Zero-point energy of ¹⁹⁷Au²⁷Al from local energies

The ¹Σ⁺ state of ¹⁹⁷Au²⁷Al, not rotating, is modelled in cm⁻¹ on the whole line by

H = −1.201 d²/dx² + V, V = 22850y² − 800y³ + 1900y⁴, y = 1 − e⁻ˣ < 1.

Here x = 1.3(r − 2.357) for a bond length r in Å, and the reduced mass 23.731 u gives the kinetic coefficient K = 1.201. V was fitted to CCSD(T)/def2-TZVPP energies from 2.14 to 2.75 Å (rms error 1 cm⁻¹ about its unrounded minimum) and made to keep a single well outside that range; the rounded numbers define H.

Enclose the lowest eigenvalue E₀, and test the spectroscopic formulas for ¹⁹⁷Au²⁷Al against it. All claims are about this model, not about experiment.

Bounds, including any figure marked "at least", are rounded outwards (lower ones down, upper ones up). Slacks and percentages come from the printed numbers.

Expanding, V = 22850(x² − 1.035x³ + 0.719x⁴ + …). Perturbation theory then gives levels Y₀₀ + ωₑ(v + ½) − ωₑxₑ(v + ½)², with ωₑ = 2√(1.201·22850) = 331.317672, ωₑxₑ = 1.117036 and Dunham's constant Y₀₀ = 0.042383.

A Morse curve D(y − η)² has levels (2v + 1)√(KD)(1 − η) − K(v + ½)². With D = 22776.6 and η = 5×10⁻⁵, V minus that curve is about −5.694×10⁻⁵ + 2.278y + 73.4y² − 800y³ + 1900y⁴, which is at least −0.016 (lowest at y = −0.013). So

E₀ ≥ √(1.201·22776.6)·0.99995 − 1.201/4 − 0.016 ≥ 165.06.

For A = d/dx + W(y), H = K A†A + U with U = V − KW² + K(1 − y)dW/dy, so E₀ ≥ min U. A linear W repeats the Morse comparison. A term wy² in W would cancel the −800y³ at w ≈ −2.41, and keeps U bounded below for |w| < √(1900/1.201) = 39.8. Take

W = −0.5175 + 137.98y − 2.42y²,
U ≈ 165.3923 − 0.01285y − 12.41y² + 2.056y³ + 1893y⁴.

U has minima 165.3724 at y = −0.057 and 165.3717 at y = 0.057, so E₀ ≥ 165.371. That removes 86% of the Morse bound's slack. It is still 0.051 under the best upper bound below, 165.4216731. In an uncertified grid solution the discarded K⟨A†A⟩ accounts for 4.4×10⁻⁵ cm⁻¹, and the rest is the mean of U above the bound.

From above, take φ = exp(−137.47x − 138e⁻ˣ). Integrating by parts, 276⟨yⁿ⁺¹⟩ = (1.06 − n)⟨yⁿ⟩ + n⟨yⁿ⁻¹⟩, so ⟨y⟩ = 0.003841, ⟨y²⟩ = 0.0036240233, ⟨y³⟩ = 1.5488×10⁻⁵ and ⟨y⁴⟩ = 3.9283×10⁻⁵. The kinetic energy is 1.201·137.47/2, and

E₀ ≤ ⟨H⟩ ≈ 82.550735 + 82.808933 − 0.012390 + 0.074637, at most 165.42192.

The local energy Hφ/φ ≈ 165.401 + 9.944y − 21.84y² − 800y³ + 1900y⁴ has variance σ² = 0.24715. Also V ≥ 22800(y − 0.0002)² − 1, which puts E₁ above 492.6. Temple's inequality, E₀ ≥ ⟨H⟩ − σ²/(E₁ − ⟨H⟩), then lowers ⟨H⟩ by 0.24715/(492.6 − 165.42192) ≈ 0.000755, to E₀ ≥ 165.42115.

Now multiply φ by a polynomial F(y). Any positive ψ gives Barta's bound E₀ ≥ min Hψ/ψ, which is the factorization with W = −ψ′/ψ; a linear program chooses F for it. Temple's bound uses the F of lowest energy (Ritz's). Each slack is the distance below 165.4216731, relative to the anharmonic shift |E₀ − ωₑ/2| = 0.237.

degree ≤ | Barta | slack | Temple | slack | Ritz (upper) | time
0 | 160.05 | 2270% | 165.42115 | 0.22% | 165.42192 | 200 ms
2 | 164.96 | 195% | 165.42123 | 0.19% | 165.42187 | 400 ms
4 | 165.380 | 18% | 165.4216727 | 0.00017% | 165.4216732 | 500 ms
6 | 165.42140 | 0.12% | 165.4216730 | 4.2×10⁻⁵% | 165.4216731 | 1.4 s
8 | 165.421655 | 0.0076% | 165.4216730 | 4.2×10⁻⁵% | 165.4216731 | 1.4 s

Barta's certificate for degree ≤ 4 is F = 1 − 0.0125y + 0.0003y² + 0.808y³ + 0.36y⁴. Its local energy dips to 165.3804 at y = −0.061 and 165.3806 at y = 0.059, while φ has an rms width of 0.060 in y. Sturm's theorem shows that neither F nor (H − 165.38)(Fφ)/φ has a root with y ≤ 1.

Barta's bound passes Temple's for φ alone at degree 6. For ¹⁹⁷Au²⁷Al the best enclosure is 165.4216730 ≤ E₀ ≤ 165.4216731 cm⁻¹. Hence ωₑ/2 = 165.659 is too high by at least 0.23, ωₑ/2 − ωₑxₑ/4 = 165.3796 is too low by at least 0.042 and ωₑ/2 − ωₑxₑ/4 + Y₀₀ = 165.421960 is too high by at least 0.00028.

Gaps and ratios use the printed bounds unless stated. Intermediate decimals and uncertified values are each rounded from full precision. The final lower bound is the table's at degree 6, and the worked certificates are lower rungs.